A lower bound worked in full for mercaptoketene (HSCHCO), (4e, 4o)

The model geometry is C1, with these bond lengths in Å: C1–O 1.16; C1–C2 1.32; C2–S 1.77; C2–H1 1.08; S–H2 1.35. Angles: O–C1–C2 180°, S–C2–C1 116°, H1–C2–C1 121°, H2–S–C2 99°. Dihedrals: H2–S–C2–C1 −97°, H1–C2–S–H2 89°. H is the Coulomb Hamiltonian of 4 electrons in the 4 natural orbitals of a singlet CASSCF/cc-pVDZ solution, with 17 inner orbitals kept full.

Orbitals (main atomic weights):
1: mixed; O 2p 83%, C1 2p 9%
2: π(C1–O); O 2p 70%, C1 2p 28%
3: π*(C1–O); C1 2p 61%, O 2p 27%
4: π*(C1–O, C1–C2); C1 2p 44%, C2 2p 18%, non-valence 24%

With E_pq = Σ_σ a†_pσ a_qσ, and leaving out the constant energy of the nuclei and inner orbitals, H = Σ h_pq E_pq + ½ Σ (pq|rs)(E_pq E_rs − δ_qr E_ps). The integrals below, rounded to whole millihartrees (mEh), define this finite model, whose lower bounds say nothing about the continuum. Those not related to them by permutation symmetry are zero.
h₁₁ = −2388, h₂₂ = −2377, h₃₃ = −1732, h₄₄ = −1435, h₁₄ = −473, h₂₃ = 450, h₂₄ = 1, h₃₄ = 1
(11|11) = 669, (22|22) = 623, (33|33) = 603, (44|44) = 530, (11|22) = 584, (11|33) = 547, (11|44) = 558, (22|33) = 588, (22|44) = 513, (33|44) = 518
(12|12) = 27, (13|13) = 16, (14|14) = 159, (23|23) = 180, (24|24) = 14, (34|34) = 20
(11|14) = 193, (11|23) = −159, (12|13) = −14, (12|24) = 8, (12|34) = −19, (13|24) = −14, (13|34) = 9, (14|22) = 139, (14|23) = −134, (14|33) = 114, (14|44) = 119, (22|23) = −139, (23|33) = −94, (23|44) = −85, (24|34) = −4

Enclose its lowest singlet energy E by a trial state and a certificate short enough to check.

Energy bounds are rounded outwards (lower ones down, upper ones up), and floors on eigenvalues and the certificate's constant are rounded down. Gaps come from the printed energies.

The determinant Φ with occupations |2200⟩ has E₀ = 2h₁₁ + 2h₂₂ + (11|11) + (22|22) + 4(11|22) − 2(12|12) = −5956. These orthogonal functions have its spin:
E₃₂E₄₁Φ, with squared norm 4 and coupling to Φ −2(13|24) + 4(14|23) = −508
E₃₂²Φ/2, with coupling to Φ (23|23) = 180, lies −2h₂₂ + 2h₃₃ − (22|22) + (33|33) − 4(11|22) + 4(11|33) + 2(12|12) − 2(13|13) = 1144 above it
E₄₁²Φ/2, with coupling to Φ (14|14) = 159
E₃₁²E₄₂²Φ/4, with coupling to Φ 0
On Φ and these, H − E₀ has the lower triangle [0; −508, 6530; 180, −498, 1144; 159, −498, 0, 1509; 0, −508, 159, 180, 2787]. The coefficients 1, 0.06, −0.13, −0.08, 0.02 give E ≤ −5956 − 69.6584/1.0381 ≤ −6023.10. Full CI, which is numerically exact, gives E ≤ −6024.968, so the correlation energy E₀ − E is 68.968 mEh.

On 4 electrons, H is a sum over pairs of K = (h + h′)/3 + v, where h and h′ act on the pair's two electrons and v is their repulsion. A singlet has on average 3 singlet and 3 triplet pairs. Each costs at least K's lowest eigenvalue for its spin (the D condition). The normalized pair 11 has 2×(−2388)/3 + 669 = −923.0, and 12 has (−2388 − 2377)/3 + 584 ± 27. Here are K's blocks, as rounded lower triangles, each with a floor on its eigenvalues that was proved by exact elimination.
Singlet 11, 12, 13, 14, 22, 23, 24, 33, 34, 44: [−923.0; 0, −977.3; 0, −23.0, −810.3; 50.0, 0.3, 0.3, −557.3; 27.0, 0, 0, 11.3, −961.7; −19.8, 0, 0, −33.0, 15.6, −601.7; 0, −10.7, −153.0, 0, 0.5, 0.3, −743.7; 16.0, 0, 0, 12.7, 180.0, 79.2, 0, −551.7; 0, −148.0, −34.7, 0, 0, 0.3, 61.0, 0.5, −517.7; 159.0, 0, 0, −54.7, 14.0, −5.7, 0.5, 20.0, 0.5, −426.7] ≥ −1034.7
Triplet 12, 13, 14, 23, 24, 34: [−1031.3; 5.0, −842.3; 0.3, 0.3, −875.3; 0, 0, −5.0, −961.7; 26.7, 115.0, 0, 0.3, −771.7; 120.0, 52.7, 0, −0.3, 69.0, −557.7] ≥ −1061.1
So E ≥ −3×1034.7 − 3×1061.1 = −6287.4, a gap of 381% of the correlation energy.

Holes give the Q condition. The full shell has the Fock elements F₁₁ = −2388 + 669 + 2×584 − 27 + 2×547 − 16 + 2×558 − 159 = 1457, F₂₂ = −2377 + 623 + 2×584 − 27 + 2×588 − 180 + 2×513 − 14 = 1395, F₃₃ = −1732 + 603 + 2×547 − 16 + 2×588 − 180 + 2×518 − 20 = 1961, F₄₄ = −1435 + 530 + 2×558 − 159 + 2×513 − 14 + 2×518 − 20 = 2080, F₁₄ = 328, F₂₃ = −253, F₂₄ = 1 and F₃₄ = 1, and the energy tr(h + F) = −1039. Its 4 holes have −F for h and the same repulsion, and form 3 singlet and 3 triplet pairs.
Singlet 11, 12, 13, 14, 22, 23, 24, 33, 34, 44: [−302.3; 0, −339.7; 0, −88.7, −576.3; 118.3, −0.3, −0.3, −462.0; 27.0, 0, 0, 11.3, −307.0; −19.8, 0, 0, −33.0, −77.3, −350.7; 0, 37.7, −153.0, 0, −0.5, −0.3, −631.3; 16.0, 0, 0, 12.7, 180.0, −13.7, 0, −704.3; 0, −148.0, 13.7, 0, 0, −0.3, −4.7, −0.5, −809.0; 159.0, 0, 0, 13.7, 14.0, −5.7, −0.5, 20.0, −0.5, −856.7] ≥ −901.2
Triplet 12, 13, 14, 23, 24, 34: [−393.7; −60.7, −608.3; −0.3, −0.3, −780.0; 0, 0, −5.0, −710.7; −21.7, 115.0, 0, −0.3, −659.3; 120.0, 4.3, 0, 0.3, 3.3, −849.0] ≥ −880.1
So E ≥ −1039 − 3×901.2 − 3×880.1 = −6382.9, a gap of 519%.

Subtracting squares first does better. Let γ_pq = ⟨E_pq⟩ and Γ_pq,rs = Σ_στ ⟨a†_pσ a†_qτ a_sτ a_rσ⟩ = Γ_qp,sr = Γ_rs,pq in a real state, so that ⟨H⟩ = Σ h_pq γ_pq + ½ Σ (pr|qs) Γ_pq,rs. ‖B‖² is ⟨B†B⟩ summed over any spin components, P†_pq = a†_p↑a†_q↓ + a†_q↑a†_p↓ (one term if p = q), and σ_pq = a†_p σ a_q with Pauli's matrices.
s₁ = ‖E₁₄ − E₂₃ − 0.28E₃₂ + 0.24E₄₁‖² = 0.0576γ₁₁ + 0.0784γ₂₂ + γ₃₃ + γ₄₄ + 1.0576Γ₁₄,₄₁ + 1.0784Γ₂₃,₃₂ + 0.48Γ₁₁,₄₄ − 1.04Γ₁₂,₄₃ − 2.1344Γ₁₃,₄₂ + 0.56Γ₂₂,₃₃
s₂ = ‖P†₁₁ + 0.67P†₁₄‖² = 1.8978 − 1.4489γ₁₁ − 0.4489γ₄₄ − 1.34γ₁₄ + 0.5Γ₁₁,₁₁ + 0.4489Γ₁₄,₁₄ + 0.4489Γ₁₄,₄₁ + 1.34Γ₁₁,₁₄
s₃ = ‖E₃₄ − 0.67E₂₁ − 0.51E₂₄ − 0.35E₁₂‖² = 0.4489γ₁₁ + 0.1225γ₂₂ + 1.2601γ₄₄ + 0.6834γ₁₄ + 0.5714Γ₁₂,₂₁ + 0.2601Γ₂₄,₄₂ + Γ₃₄,₄₃ + 0.469Γ₁₁,₂₂ + 0.6834Γ₁₂,₂₄ − 1.34Γ₁₃,₂₄ + 0.357Γ₁₄,₂₂ − 0.7Γ₁₄,₂₃ − 1.02Γ₂₄,₄₃
s₄ = ‖P†₁₁ + 0.11P†₄₄ + 0.05P†₃₃‖² = 1.0146 − γ₁₁ − 0.0025γ₃₃ − 0.0121γ₄₄ + 0.5Γ₁₁,₁₁ + 0.00125Γ₃₃,₃₃ + 0.00605Γ₄₄,₄₄ + 0.05Γ₁₁,₃₃ + 0.11Γ₁₁,₄₄ + 0.0055Γ₃₃,₄₄
s₅ = ‖σ₂₃ − 0.56σ₁₄ − 0.16σ₃₂ + 0.09σ₄₁‖² = 0.0243γ₁₁ + 0.0768γ₂₂ + 3γ₃₃ + 0.9408γ₄₄ − 0.6434Γ₁₄,₁₄ − 0.3217Γ₁₄,₄₁ − 2.0512Γ₂₃,₂₃ − 1.0256Γ₂₃,₃₂ + 0.3024Γ₁₁,₄₄ − 0.7184Γ₁₂,₃₄ − 0.3592Γ₁₂,₄₃ + 2.2976Γ₁₃,₂₄ + 1.1488Γ₁₃,₄₂ + 0.96Γ₂₂,₃₃
s₆ = ‖E₁₃ + 0.87E₃₄ − 0.78E₂₁‖² = 0.6084γ₁₁ + γ₃₃ + 0.7569γ₄₄ + 0.6084Γ₁₂,₂₁ + Γ₁₃,₃₁ + 0.7569Γ₃₄,₄₃ − 1.56Γ₁₁,₂₃ − 1.3572Γ₁₃,₂₄ + 1.74Γ₁₄,₃₃
s₇ = ‖P†₁₃ − 0.52P†₁₂‖² = 2.5408 − 1.2704γ₁₁ − 0.2704γ₂₂ − γ₃₃ + 1.04γ₂₃ + 0.2704Γ₁₂,₁₂ + 0.2704Γ₁₂,₂₁ + Γ₁₃,₁₃ + Γ₁₃,₃₁ − 1.04Γ₁₂,₁₃ − 1.04Γ₁₂,₃₁
s₈ = ‖E₁₄ + E₂₃ − 0.03E₄₁‖² = 0.0009γ₁₁ + γ₃₃ + γ₄₄ + 1.0009Γ₁₄,₄₁ + Γ₂₃,₃₂ − 0.06Γ₁₁,₄₄ − 0.06Γ₁₂,₄₃ + 2Γ₁₃,₄₂
s₉ = ‖E₂₄ − 0.52E₂₁ + 0.17E₃₄ + 0.03E₁₂‖² = 0.2704γ₁₁ + 0.0009γ₂₂ + 1.0289γ₄₄ − 1.04γ₁₄ + 0.2713Γ₁₂,₂₁ + Γ₂₄,₄₂ + 0.0289Γ₃₄,₄₃ − 0.0312Γ₁₁,₂₂ − 1.04Γ₁₂,₂₄ − 0.1768Γ₁₃,₂₄ + 0.06Γ₁₄,₂₂ + 0.0102Γ₁₄,₂₃ + 0.34Γ₂₄,₄₃

In ⟨H⟩ − 223s₁ − 74.3s₂ − 53s₃ − 110.4s₄ − 31s₅ − 19s₆ − 27.7s₇ − 60.8s₈ − 14s₉, these coefficients change:
constant: −1.8978×74.3 − 1.0146×110.4 − 2.5408×27.7 ≥ −323.4
γ₁₁: −2388 − 0.0576×223 + 1.4489×74.3 − 0.4489×53 + 110.4 − 0.0243×31 − 0.6084×19 + 1.2704×27.7 − 0.0009×60.8 − 0.2704×14 ≈ −2187.55
γ₂₂: −2377 − 0.0784×223 − 0.1225×53 − 0.0768×31 + 0.2704×27.7 − 0.0009×14 ≈ −2395.88
γ₃₃: −1732 − 223 + 0.0025×110.4 − 3×31 − 19 + 27.7 − 60.8 ≈ −2099.82
γ₄₄: −1435 − 223 + 0.4489×74.3 − 1.2601×53 + 0.0121×110.4 − 0.9408×31 − 0.7569×19 − 60.8 − 1.0289×14 ≈ −1808.85
γ₁₄: −946 + 1.34×74.3 − 0.6834×53 + 1.04×14 ≈ −868.1
γ₂₃: 900 − 1.04×27.7 ≈ 871.19
Γ₁₁,₁₁: 334.5 − 0.5×74.3 − 0.5×110.4 = 242.15
Γ₁₂,₁₂: 584 − 0.2704×27.7 ≈ 576.51
Γ₁₂,₂₁: 27 − 0.5714×53 − 0.6084×19 − 0.2704×27.7 − 0.2713×14 ≈ −26.13
Γ₁₃,₁₃: 547 − 27.7 = 519.3
Γ₁₃,₃₁: 16 − 19 − 27.7 = −30.7
Γ₁₄,₁₄: 558 − 0.4489×74.3 + 0.6434×31 ≈ 544.59
Γ₁₄,₄₁: 159 − 1.0576×223 − 0.4489×74.3 + 0.3217×31 − 1.0009×60.8 ≈ −161.08
Γ₂₃,₂₃: 588 + 2.0512×31 ≈ 651.59
Γ₂₃,₃₂: 180 − 1.0784×223 + 1.0256×31 − 60.8 ≈ −89.49
Γ₂₄,₄₂: 14 − 0.2601×53 − 14 ≈ −13.79
Γ₃₃,₃₃: 301.5 − 0.00125×110.4 ≈ 301.36
Γ₃₄,₄₃: 20 − 53 − 0.7569×19 − 0.0289×14 ≈ −47.79
Γ₄₄,₄₄: 265 − 0.00605×110.4 ≈ 264.33
Γ₁₁,₁₄: 386 − 1.34×74.3 ≈ 286.44
Γ₁₁,₂₂: 27 − 0.469×53 + 0.0312×14 ≈ 2.58
Γ₁₁,₂₃: −28 + 1.56×19 = 1.64
Γ₁₁,₃₃: 16 − 0.05×110.4 = 10.48
Γ₁₁,₄₄: 159 − 0.48×223 − 0.11×110.4 − 0.3024×31 + 0.06×60.8 ≈ 34.09
Γ₁₂,₁₃: −318 + 1.04×27.7 ≈ −289.19
Γ₁₂,₂₄: 16 − 0.6834×53 + 1.04×14 ≈ −5.66
Γ₁₂,₃₁: −28 + 1.04×27.7 ≈ 0.81
Γ₁₂,₃₄: −28 + 0.7184×31 ≈ −5.73
Γ₁₂,₄₃: −268 + 1.04×223 + 0.3592×31 + 0.06×60.8 ≈ −21.3
Γ₁₃,₂₄: −38 + 1.34×53 − 2.2976×31 + 1.3572×19 + 0.1768×14 ≈ −9.94
Γ₁₃,₄₂: −268 + 2.1344×223 − 1.1488×31 − 2×60.8 ≈ 50.76
Γ₁₄,₂₂: 16 − 0.357×53 − 0.06×14 ≈ −3.76
Γ₁₄,₂₃: −38 + 0.7×53 − 0.0102×14 ≈ −1.04
Γ₁₄,₃₃: 18 − 1.74×19 = −15.06
Γ₂₂,₃₃: 180 − 0.56×223 − 0.96×31 = 25.36
Γ₂₄,₄₃: −8 + 1.02×53 − 0.34×14 = 41.3
Γ₃₃,₄₄: 20 − 0.0055×110.4 ≈ 19.39
Sharing each, unrounded, among its equal moments gives new integrals, and a new K.
Singlet 11, 12, 13, 14, 22, 23, 24, 33, 34, 44: [−974.06; 0, −977.43; 0, 1.01, −940.52; −2.07, 0.33, 0.33, −948.62; 2.58, 0, 0, −2.66, −974.25; 1.16, 0, 0, −14.52, 8.77, −936.47; 0, −8.51, 20.41, 0, 0.47, 0.33, −902.36; 10.48, 0, 0, −10.65, 25.36, 72.41, 0, −797.16; 0, −13.51, −21.68, 0, 0, 0.33, 80.85, 0.47, −832.68; 34.09, 0, 0, −36.32, 14.00, −5.66, 0.47, 19.39, 0.47, −677.23] ≥ −978.74
Triplet 12, 13, 14, 23, 24, 34: [−925.17; 0.20, −879.12; 0.33, 0.33, −626.46; 0, 0, 13.48, −757.49; 2.85, −30.35, 0, 0.33, −874.79; 7.78, 39.68, 0, −0.33, 39.55, −737.10] ≥ −925.57
So E ≥ −323.4 − 3×978.74 − 3×925.57 = −6036.33, a gap of 16%, and with the short trial state −6036.33 ≤ E ≤ −6023.10.

What each square buys, with the weights optimized afresh each time:
square | E ≥ with those up to it | E ≥ with all but it
s₁ | −6136.9 | −6224.3
s₂ | −6134.5 | −6071.6
s₃ | −6089.5 | −6102.2
s₄ | −6062.0 | −6075.6
s₅ | −6050.8 | −6053.2
s₆ | −6047.8 | −6046.4
s₇ | −6041.3 | −6047.4
s₈ | −6038.3 | −6040.9
s₉ | −6035.7 | −6038.3

A semidefinite program over all squares of aa, a†a† and a†a (DQG) certifies −6026.559 (a gap of 2.3%, in 0.05 s). Adding T1 and T2′, the sums of two squares of cubic operators whose three-electron terms cancel, gives −6025.244 (a gap of 0.40%, in 0.2 s).